Intensity-dependent Rabi model with a Stark term and a Kerr term: fifth level of a sector

A doublet (σz = ±1, σ₊ = σ₋† = |↑⟩⟨↓|) couples to an untruncated oscillator a. In units of a's quantum,
H = a†a + σz + 0.1σz a†a + 0.02a†²a² + 0.3(a√(a†a) + √(a†a)a†)(σ₊ + σ₋).
Enclose the fifth-lowest eigenvalue E among the states that H connects to |0,↑⟩ (no quanta).

Bounds are rounded outwards (lower ones down, upper ones up). Gaps come from the printed numbers.

a√(a†a)σ₋ annihilates |0,↑⟩, and √(a†a)a†σ₋ and √(a†a)a†σ₊ alternately generate |0,↑⟩, |1,↓⟩, |2,↑⟩, |3,↓⟩, |4,↑⟩, …. In this chain d(n) = ⟨n|H|n⟩ and β(n) = ⟨n−1|H|n⟩², counting sites from 0.
|2j,↑⟩: d(2j) = 2j + 1 + 0.1(2j) + 0.02(2j)(2j−1) = 0.08j² + 2.16j + 1, β(2j) = 0.09(2j)².
|2j+1,↓⟩: d(2j+1) = (2j+1) − 1 − 0.1(2j+1) + 0.02(2j+1)(2j) = 0.08j² + 1.84j − 0.1, β(2j+1) = 0.09(2j+1)².
Thus d = 1, −0.1, 3.24, 1.82, 5.64, 3.9, 8.2, 6.14, … and β = 0, 0.09, 0.36, 0.81, 1.44, 2.25, 3.24, 4.41, ….

For any weight q > 0, a link can lower the energy by at most qψ(n)² + (β/q)ψ(n−1)², by a completed square. So H ≥ diag R, with R(n) = d(n) − q(n) − β(n+1)/q(n+1) and q(0) = 0. For the tail, q(2j) = 0.5(2j) and q(2j+1) = 0.3(2j+1) give
R(2j) = 0.08j² + 2.16j + 1 − 0.5(2j) − 0.3(2j+1) = 0.08j² + 0.56j + 0.7,
R(2j+1) = 0.08j² + 1.84j − 0.1 − 0.3(2j+1) − 0.18(2j+2) = 0.08j² + 0.88j − 0.76.
Beyond site 11, R(n) ≥ R(12) = 6.94 ≥ x = 3.68, so there the pivots of H − x, eliminated inwards by p(n) = d(n) − x − β(n+1)/p(n+1), are at least q(n). From q(12) = 6, rounding down:
p(11): 7.42 − 12.96/6 → 5.26
p(10): 10.12 − 10.89/5.26 → 8.049
p(9): 4.86 − 9/8.049 → 3.741
p(8): 7.24 − 7.29/3.741 → 5.291
p(7): 2.46 − 5.76/5.291 → 1.371
p(6): 4.52 − 4.41/1.371 → 1.303
p(5): 0.22 − 3.24/1.303 → −2.267
p(4): 1.96 + 2.25/2.267 → 2.952
p(3): −1.86 − 1.44/2.952 → −2.348
p(2): −0.44 + 0.81/2.348 → −0.096
p(1): −3.78 + 0.36/0.096 → −0.03
p(0): −2.68 + 0.09/0.03 → 0.32
With four negative pivots, Sylvester's law of inertia allows at most four levels below x, so E ≥ 3.68.

Cutting the chain after site 11 can only raise each level (Ritz). At x = 3.683, rounding up:
p(11): 7.417 → 7.417
p(10): 10.117 − 10.89/7.417 → 8.649
p(9): 4.857 − 9/8.649 → 3.817
p(8): 7.237 − 7.29/3.817 → 5.328
p(7): 2.457 − 5.76/5.328 → 1.376
p(6): 4.517 − 4.41/1.376 → 1.313
p(5): 0.217 − 3.24/1.313 → −2.25
p(4): 1.957 + 2.25/2.25 → 2.957
p(3): −1.863 − 1.44/2.957 → −2.349
p(2): −0.443 + 0.81/2.349 → −0.098
p(1): −3.783 + 0.36/0.098 → −0.109
p(0): −2.683 + 0.09/0.109 → −1.857
Five are negative, so E < 3.683.

Likewise, with more digits and enough sites to converge, for levels 1 to 6:
level | uncoupled | lower | upper
1 | −0.1 | −0.2867 | −0.2866
2 | 1 | 1.0282 | 1.0283
3 | 1.82 | 1.1242 | 1.1243
4 | 3.24 | 2.5367 | 2.5368
5 | 3.9 | 3.6810 | 3.6811
6 | 5.64 | 4.1869 | 4.1870
Levels 2 and 3 stay at least 0.0959 apart.

Levels 4 to 6 have the mean spacing D ≈ 0.825. Each row is a separate certificate, whose pivots keep more digits than the worked ones.
last site kept | lower (pivots) | upper (chain cut there) | gap/D | time
4 | 1.32 (tail) | 6.02 | 5.7 | 4 ms
5 | 2.60 (tail) | 3.78 | 1.4 | 3 ms
7 | 3.660 | 3.700 | 0.048 | 3 ms
10 | 3.6800 | 3.6818 | 0.0022 | 3 ms
12 | 3.681022 | 3.681080 | 7.0e-5 | 5 ms
15 | 3.681060802 | 3.681060895 | 1.1e-7 | 5 ms
(tail): set by the least R further out.

The uncertified eigenvector's largest weights are 77.5% on |2,↑⟩, 11.4% on |3,↓⟩ and 3.7% on |7,↓⟩, with ⟨a†a⟩ ≈ 2.48 and ⟨σz⟩ ≈ 0.635.